Exactly solvable pieces for the SU(3) Heisenberg model on the J₁–J₂–J₃ honeycomb lattice, J = (1, 3/4, 1/4)

SU(3) spins, each with three colours, sit on the infinite J₁–J₂–J₃ honeycomb lattice. Its 2D cell has two sites (A1, A2), and A2(−1,0) is A2 shifted by (−1,0) cells. Each cell's twelve bonds form three symmetry classes:
class 1, J₁ = 1: A1–A2, A1–A2(−1,0), A1–A2(0,−1) (first neighbours, making a connected net)
class 2, J₂ = 3/4: A1–A1(1,0), A1–A1(0,1), A1–A1(1,−1), A2–A2(1,0), A2–A2(0,1), A2–A2(1,−1) (second neighbours, making separate nets)
class 3, J₃ = 1/4: A1–A2(1,−1), A1–A2(−1,1), A1–A2(−1,−1) (third neighbours, making separate nets)
H = Σ J Pᵢⱼ counts each bond once, and Pᵢⱼ swaps two sites' colours. Bound the ground-state energy per site, e.

Decimal bounds are rounded outwards (lower ones down, upper ones up). Gaps and percentages come from the printed numbers.

Let pₖ be the mean of ⟨P⟩ over class k. The classes have 3/2, 3 and 3/2 bonds per site, so e = (3/2)p₁ + (9/4)p₂ + (3/8)p₃. An operator inequality on a small piece, averaged over its symmetry copies, constrains p₁, p₂ and p₃ in any state. Minimizing e under such constraints gives a lower bound. A piece's sites are numbered as listed. The sum C of all swaps within a set equals Σ (column − row) over the boxes of its Young diagram, which has at most three rows, and subsets' diagrams combine by the Littlewood–Richardson rule. Diagrams are given by row lengths, in the order of the C terms.

Single bonds allow −1 ≤ p₁, p₂, p₃ ≤ 1, so e ≥ −33/8, with the optimum p = (−1, −1, −1).

Stars.
(a) On the six-arm star {A1, A2, A2(−1,0), A2(0,−1), A2(1,−1), A2(−1,1), A2(−1,−1)}, P₁₂+P₁₃+P₁₄+P₁₅+P₁₆+P₁₇ = C(1…7) − C(2…7) has minimum −2, at [3,3,1] [3,3] (C = 1, 3), [4,2,1] [4,2] (C = 3, 5) and [5,1,1] [5,1] (C = 7, 9), and next −1. Its bonds 1–2, 1–3, 1–4 (class 1) and 1–5, 1–6, 1–7 (class 3) give 3p₁ + 3p₃ ≥ −2, which the last optimum's −6 violates.
(b) On the nine-arm star {A1, A2, A1(1,0), A1(−1,0), A1(0,1), A1(0,−1), A2(−1,0), A2(0,−1), A1(1,−1), A1(−1,1)}, P₁₂+P₁₃+P₁₄+P₁₅+P₁₆+P₁₇+P₁₈+P₁₉+P₁,₁₀ = C(1…10) − C(2…10) has minimum −2, at [5,4,1] [5,4] (C = 10, 12), [6,3,1] [6,3] (C = 13, 15), [7,2,1] [7,2] (C = 18, 20) and others, and next −1. Its bonds 1–2, 1–7, 1–8 (class 1) and 1–3, 1–4, 1–5, 1–6, 1–9, 1–10 (class 2) give 3p₁ + 6p₂ ≥ −2, which the last optimum's −9 violates.
By (a) and (b), e = (1/8)(3p₁ + 3p₃) + (3/8)(3p₁ + 6p₂) ≥ −1/4 − 3/4 = −1, now at p = (−2/3, 0, 0).

Simplices.
(c) On the 5-site simplex {A1, A2, A1(1,0), A2(0,−1), A2(1,−1)}, P₁₂+P₁₃+P₁₄+P₁₅+P₂₃+P₂₄+P₂₅+P₃₄+P₃₅+P₄₅ = C(1…5) has minimum −2, at [2,2,1], and next 0, at [3,1,1]. Its bonds 1–2, 1–4, 2–3, 3–5 (class 1), 1–3, 2–4, 2–5, 4–5 (class 2) and 1–5, 3–4 (class 3) give 4p₁ + 4p₂ + 2p₃ ≥ −2, which the last optimum's −8/3 violates.
By (b) and (c), e = (1/4)(3p₁ + 6p₂) + (3/16)(4p₁ + 4p₂ + 2p₃) ≥ −1/2 − 3/8 = −7/8, now at p = (−1/3, −1/6, 0).

Complete multipartite pieces gain nothing, as p = (−1/3, −1/6, 0) still satisfies all 26 inequalities kept for these pieces, which aren't listed here.

Pieces with weighted inner bonds.
(d) On the 7-site piece {A1, A1(1,0), A2, A1(0,1), A2(0,−1), A1(1,−1), A2(1,−1)}, 7P₁₂ + 4(P₁₃+P₁₄+P₁₅+P₁₆+P₁₇+P₂₃+P₂₄+P₂₅+P₂₆+P₂₇) + P₃₄+P₃₅+P₃₆+P₃₇+P₅₆+P₅₇+P₆₇ = 4C(1…7) − 3C(3…7) − C(4…7) + C(5…7) + 3C(1,2) has minimum −9, at [3,2,2] [3,1,1] [3,1] [2,1] [1,1] (C = −1, 0, 2, 0, −1), [4,2,1] [4,1] [4] [3] [1,1] (C = 3, 5, 6, 3, −1) and [3,2,2] [3,2] [3,1] [2,1] [2] (C = −1, 2, 2, 0, 1), and next −8. Its seven class-1, eight class-2 and three class-3 bonds, counted with their weights, give 19p₁ + 26p₂ + 9p₃ ≥ −9, which the last optimum's −32/3 violates.
(e) On the 7-site piece {A1, A2, A1(1,0), A1(0,1), A2(0,−1), A1(1,−1), A2(1,−1)}, 7(P₁₂+P₁₃+P₂₃) + 3(P₁₄+P₁₅+P₁₆+P₁₇+P₂₄+P₂₅+P₂₆+P₂₇+P₃₄+P₃₅+P₃₆+P₃₇) = 3C(1…7) − 3C(4…7) + 4C(1…3) has minimum −9, at [3,2,2] [2,1,1] [1³] (C = −1, −2, −3), [3,3,1] [2,2] [1³] (C = 1, 0, −3), [4,2,1] [3,1] [1³] (C = 3, 2, −3) and others, and next −3. Its five class-1, seven class-2 and three class-3 bonds, counted with their weights, give 23p₁ + 25p₂ + 9p₃ ≥ −9, which the last optimum's −71/6 violates.
By (b), (d) and (e), e = (43/216)(3p₁ + 6p₂) + (1/72)(19p₁ + 26p₂ + 9p₃) + (1/36)(23p₁ + 25p₂ + 9p₃) ≥ −43/108 − 1/8 − 1/4 = −167/216, now at p = (−2/27, −8/27, 1/81).

Trial states give upper bounds.
A group of n sites, antisymmetrized in n colours, has P = −1 inside. Between groups of n and m sites with s colours in common, ⟨P⟩ = s/(nm).
Colour {A1, A2(0,−1)} with 1,2, {A2, A1(1,0)} with 1,3 and {A1(0,1), A2(0,1)} with 2,3, and repeat by (1,1) and (1,−2). Then p₁ = (3 × (−1) + 6 × 1/4)/9 = −1/6, p₂ = 1/4 and p₃ = (6 × 1/4 + 3 × 1/2)/9 = 1/3, so e ≤ 7/16 = 0.4375.
Colour {A1, A1(−1,0), A2(−1,0)} with 1,2,3 and {A2, A1(1,0), A2(1,0)} with 1,2,3, and repeat by (1,1) and (1,−2). Then p₁ = (4 × (−1) + 5 × 1/3)/9 = −7/27, p₂ = (2 × (−1) + 16 × 1/3)/18 = 5/27 and p₃ = 1/3, so e ≤ 11/72 < 0.1528.
Random colours have e = 11/8, and the second state gains 11/9 on that.

Each row keeps the pieces above it, except in the last column. Gaps run from the exact fractions above to the 11/72 of the second state, relative to that gain.
pieces added | inequalities kept for these pieces (the strongest for each left side) | e ≥ | gap | e ≥ from these and single bonds
single bonds | 6 | −4.1250 | 350% | −4.1250
stars | 22 | −1.0000 | 94% | −1.0000
simplices | 7 | −0.8750 | 84% | −1.6250
complete multipartite pieces | 26 | −0.8750 | 84% | −1.3500
pieces with weighted inner bonds | 642 | −0.7732 | 76% | −0.9723
The last column also rests on:
  3p₁ + 3p₂ ≥ −2, from equal weights on the tetrahedron {A1, A2, A1(1,0), A1(0,1)}
  4p₂ ≥ −2, from equal weights on the square {A1, A1(1,0), A1(0,1), A1(1,−1)} (opposite corners first)
  5p₁ + 4p₂ ≥ −3, from equal weights on the complete multipartite graph of 1 + 1 + 4 sites {A1, A2, A1(1,0), A1(0,1), A2(−1,0), A2(0,−1)}
  4p₁ + 8p₂ + 4p₃ ≥ −4, from equal weights on the complete bipartite graph of 2 + 8 sites {A1, A2, A1(1,0), A1(0,1), A2(−1,0), A2(0,−1), A1(1,−1), A1(−1,1), A2(1,−1), A2(−1,1)}
  5p₁ + 10p₂ ≥ −5, from weights 2 (1–2, 1–3, 1–4, 1–5, 2–3, 2–4, 2–5) and 1 (4–5) on the 5-site piece {A1, A1(1,0), A1(1,−1), A2, A1(0,1)}
  for simplices, e = (3/4)p₂ + (1/4)(3p₁ + 3p₂) + (3/16)(4p₁ + 4p₂ + 2p₃) ≥ −3/4 − 1/2 − 3/8 = −13/8
  for complete multipartite pieces, e = (3/20)(4p₂) + (9/40)(5p₁ + 4p₂) + (3/32)(4p₁ + 8p₂ + 4p₃) ≥ −3/10 − 27/40 − 3/8 = −27/20
  for pieces with weighted inner bonds, e = (43/360)(5p₁ + 10p₂) + (1/72)(19p₁ + 26p₂ + 9p₃) + (1/36)(23p₁ + 25p₂ + 9p₃) ≥ −43/72 − 1/8 − 1/4 = −35/36
Of the inequalities kept in all rows together, 687 aren't printed above, as no bound in the table needs them.

So −0.7732 ≤ e ≤ 0.1528. The second state leaves slack 7/3 in (b), 107/9 in (d) and 32/3 in (e). Multiplied by 43/216, 1/72 and 1/36, that is 50%, 18% and 32% of the gap of 25/27. With e ≤ 11/72, single bonds and the lettered inequalities force −0.834 ≤ p₂ ≤ 0.680.

Varying J₃ alone also uses:
  p₂ + 3p₃ ≥ −2, from equal weights on the four-arm star {A1, A1(1,0), A2(1,−1), A2(−1,1), A2(−1,−1)}
  3p₁ + 6p₂ + 3p₃ ≥ −2, from equal weights on the twelve-arm star {A1, A2, A1(1,0), A1(−1,0), A1(0,1), A1(0,−1), A2(−1,0), A2(0,−1), A1(1,−1), A1(−1,1), A2(1,−1), A2(−1,1), A2(−1,−1)}
  12p₁ + 10p₂ ≥ −6, from weights 4 (1–2), 2 (1–3, 1–4, 1–5, 1–6, 2–3, 2–4, 2–5, 2–6) and 1 (3–4, 5–6) on the 6-site piece {A1, A2, A1(1,0), A1(0,1), A2(−1,0), A2(0,−1)}
The bound is then a broken line:
J₃ | optimal p | e ≥
0 to 3/14 | (−8/21, −1/7, 10/27) | −25/28 + (5/9)J₃
3/14 to 3/8 | (−2/27, −8/27, 1/81) | −7/9 + (1/54)J₃
3/8 to 7/12 | (−1/18, −11/36, 0) | −37/48
7/12 to 2/3 | (−1/14, −2/7, −1/42) | −3/4 − (1/28)J₃
2/3 to 1 | (−3/14, 0, −19/42) | −9/28 − (19/28)J₃
1 to 2 | (0, 0, −2/3) | −J₃